Two qubits with YY coupling, and one mode with anisotropic coupling

With Pauli matrices X, Y, Z and an untruncated oscillator a, in units of a's quantum,
H = 0.25(Z₁ + Z₂) + 0.25Y₁Y₂ + a†a + [(0.8(X₁ + X₂) + 0.4i(Y₁ + Y₂))a† + h.c.].
Bound the ground energy E from below, by sums of squares and by constraints on the ground state's moments.

Bounds are rounded outwards (lower ones down, upper ones up). Gaps and percentages come from the printed numbers, unless stated otherwise.

H is real and commutes with Z₁Z₂(−1)^(a†a) and the relabelling (2 → 1, 1 → 2). A Ritz state with up to 16 quanta gives E ≤ −2.69504, which is S ≈ 2.14 below the uncoupled level at −0.559. Dropping the square A†A with A = 0.8(X₁ + X₂) + 0.4i(Y₁ + Y₂) + a leaves −1.6 + 0.89(Z₁ + Z₂) − 1.28X₁X₂ − 0.07Y₁Y₂, so E ≥ −3.7524, a gap of 0.49 S.

Any other squares A†A may be dropped too, if what remains acts on the qubits alone. Letting A combine a, a† and qubit operators of the same symmetry gives −2.9070, closing 80% of that gap. Further terms in A, the best pair first, with the runners-up in brackets:
Z₁Z₂a and Z₁Z₂a†: −2.8885, 82% closed (in their place, the pair with Y₁Y₂a would reach about −2.8909 and that with X₁X₂a −2.8923).
(Z₁a + Z₂a) and (Z₁a† + Z₂a†): −2.7751, 92% closed (in their place, the pair with X₁X₂a would reach about −2.8859 and that with Y₁Y₂a −2.8859).
X₁X₂a and X₁X₂a†: −2.7111, 98% closed (in their place, the pair with (i(X₁Y₂a + Y₁X₂a)) would reach about −2.7111 and that with Y₁Y₂a −2.7111).

Pruned and rounded, such a certificate is H = R + Σ Qᵢⱼvᵢ†vⱼ, with Q positive semidefinite and given by its lower triangle:
v = (X₁ + X₂, i(Y₁ + Y₂), X₁Z₂ + Z₁X₂, a, a†, Z₁a + Z₂a, Z₁a† + Z₂a†, Z₁Z₂a),
Q = [0.594; −0.103, 0.303; 0.064, −0.144, 0.128; 0.591, 0.108, −0.064, 0.761; 0.131, −0.166, 0.101, 0.014, 0.109; 0.051, 0.012, 0.042, 0.043, 0.016, 0.043; −0.055, 0.064, −0.04, −0.011, −0.042, −0.007, 0.018; −0.03, −0.033, 0.02, −0.061, 0.014, −0.001, −0.005, 0.008].
Expanding reproduces H's terms with oscillators, here up to adjoints and relabelling:
X₁a: 0.591 + 0.131 + 0.012 + 0.064 + 0.042 − 0.04 = 0.8
iY₁a: −0.051 − 0.055 − 0.108 − 0.166 − 0.02 = −0.4
a†a: 0.761 + 0.109 + 2·0.043 + 2·0.018 + 0.008 = 1
X₁Z₂a: 0.051 − 0.055 − 0.033 − 0.064 + 0.101 = 0
iY₁Z₂a: 0.03 − 0.012 + 0.064 − 0.042 − 0.04 = 0
a²: 0.014 − 2·0.007 = 0
Z₁a²: −0.011 + 0.016 − 0.005 = 0
Z₁a†a: 2·0.043 − 2·0.042 − 2·0.001 = 0
Z₁Z₂a²: 0.014 − 2·0.007 = 0
Z₁Z₂a†a: −2·0.061 + 2·0.043 + 2·0.018 = 0
What remains is R = −2.195 − 0.612(X₁X₂ + Y₁Y₂ + Z₁Z₂), whose lowest eigenvalue gives E ≥ −2.807. This short version closes 89% of the first gap.

Allowing every A that is linear in the oscillator is the same as minimizing ⟨H⟩ over moments of degree 2 with all ⟨A†A⟩ ≥ 0, and gives −2.7111. An eigenstate also has ⟨[H, O]⟩ = 0, which that optimum violates. Of the most violated cases, these four gain most, with shares from unrounded bounds:
[H, X₁Z₂a] = −0.8Z₂ − 0.4(X₁X₂ − Z₁Z₂) − 0.8iX₁Y₂ − X₁Z₂a + 0.5iY₁Z₂a + 0.8(X₁X₂a² − X₁X₂a†a − Z₁Z₂a² + Z₁Z₂a†a) − 1.6i(X₁Y₂a² + X₁Y₂a†a) has the mean −0.15. Imposed alone, it closes under 1% of what is left.
[H, iY₁a] = 0.4 − 0.8Z₁ − 0.8iY₁X₂ + 0.4Y₁Y₂ + 0.5X₁a − iY₁a − 1.6(Z₁a² + Z₁a†a) has the mean 0.17. Imposed alone, it closes under 1% of what is left.
[H, X₁a] = −0.8 + 0.4Z₁ − 0.8X₁X₂ − 0.4iX₁Y₂ − X₁a + 0.5iY₁a − 0.5iZ₁Y₂a − 0.8(Z₁a² − Z₁a†a) has the mean 0.077. Imposed alone, it closes under 1% of what is left.
[H, iY₁Z₂a] = 0.4Z₂ − 0.4iY₁X₂ + 0.8(Y₁Y₂ − Z₁Z₂) − 0.5X₂a + 0.5X₁Z₂a − iY₁Z₂a + 0.8i(Y₁X₂a² − Y₁X₂a†a) + 1.6(Y₁Y₂a² + Y₁Y₂a†a − Z₁Z₂a² − Z₁Z₂a†a) has the mean −0.017. Imposed alone, it closes under 1% of what is left.
A ground state has ⟨O†[H, O]⟩ ≥ 0 as well, since O cannot lower its energy. One case limits the fourth moment:
O = a²: ⟨1.6(X₁a†²a + X₂a†²a) + 0.8i(Y₁a†²a + Y₂a†²a) + 2a†²a²⟩ ≤ 0.

In the table O runs over the products whose commutator fits the degree, and ⟨Oᵢ†[H, Oⱼ]⟩ is a positive matrix.
constraints | moments | lower bound | gap/S | time
degree 2: squares | 19 | −2.7111 | 0.0075 | 10 ms
and [H, O] | 19 | −2.7111 | 0.0075 | 10 ms
and O†[H, O] | 19 | −2.7111 | 0.0075 | 20 ms
degree 4: squares alone | 44 | −2.7111 | 0.0075 | 20 ms
and O†[H, O] for O = a² | 44 | −2.7110 | 0.0075 | 20 ms
and [H, O] | 44 | −2.7008 | 0.0027 | 20 ms
and O†[H, O] | 44 | −2.69526* | 1.0e-4 | 60 ms
*Proved, but the solver was too inaccurate to tell whether these constraints give more.
Squares of degree 4 alone gain nothing, as their quartic terms cannot cancel. The solver's residuals are bounded with the ground state's ‖aᵏψ‖ ≤ 2.4ᵏ, which follows from taking those powers for O. Maximizing ⟨H⟩ under the last row's constraints gives E ≤ −2.684 with no trial state.

With ⟨H⟩ held below the Ritz bound, the sixth row encloses these moments of the equal mixture of ground states:
moment | first row's optimum (uncertified) | proved
⟨Z₁⟩ | −0.180 | [−0.19, −0.16]
⟨Y₁Y₂⟩ | −0.036 | [−0.03, −0.01]
⟨X₁a⟩ | −1.478 | [−1.50, −1.42]
⟨iY₁a⟩ | 0.118 | [0.10, 0.13]
⟨a²⟩ | 2.270 | [2.18, 2.31]
⟨a†a⟩ | 2.305 | [2.15, 2.34]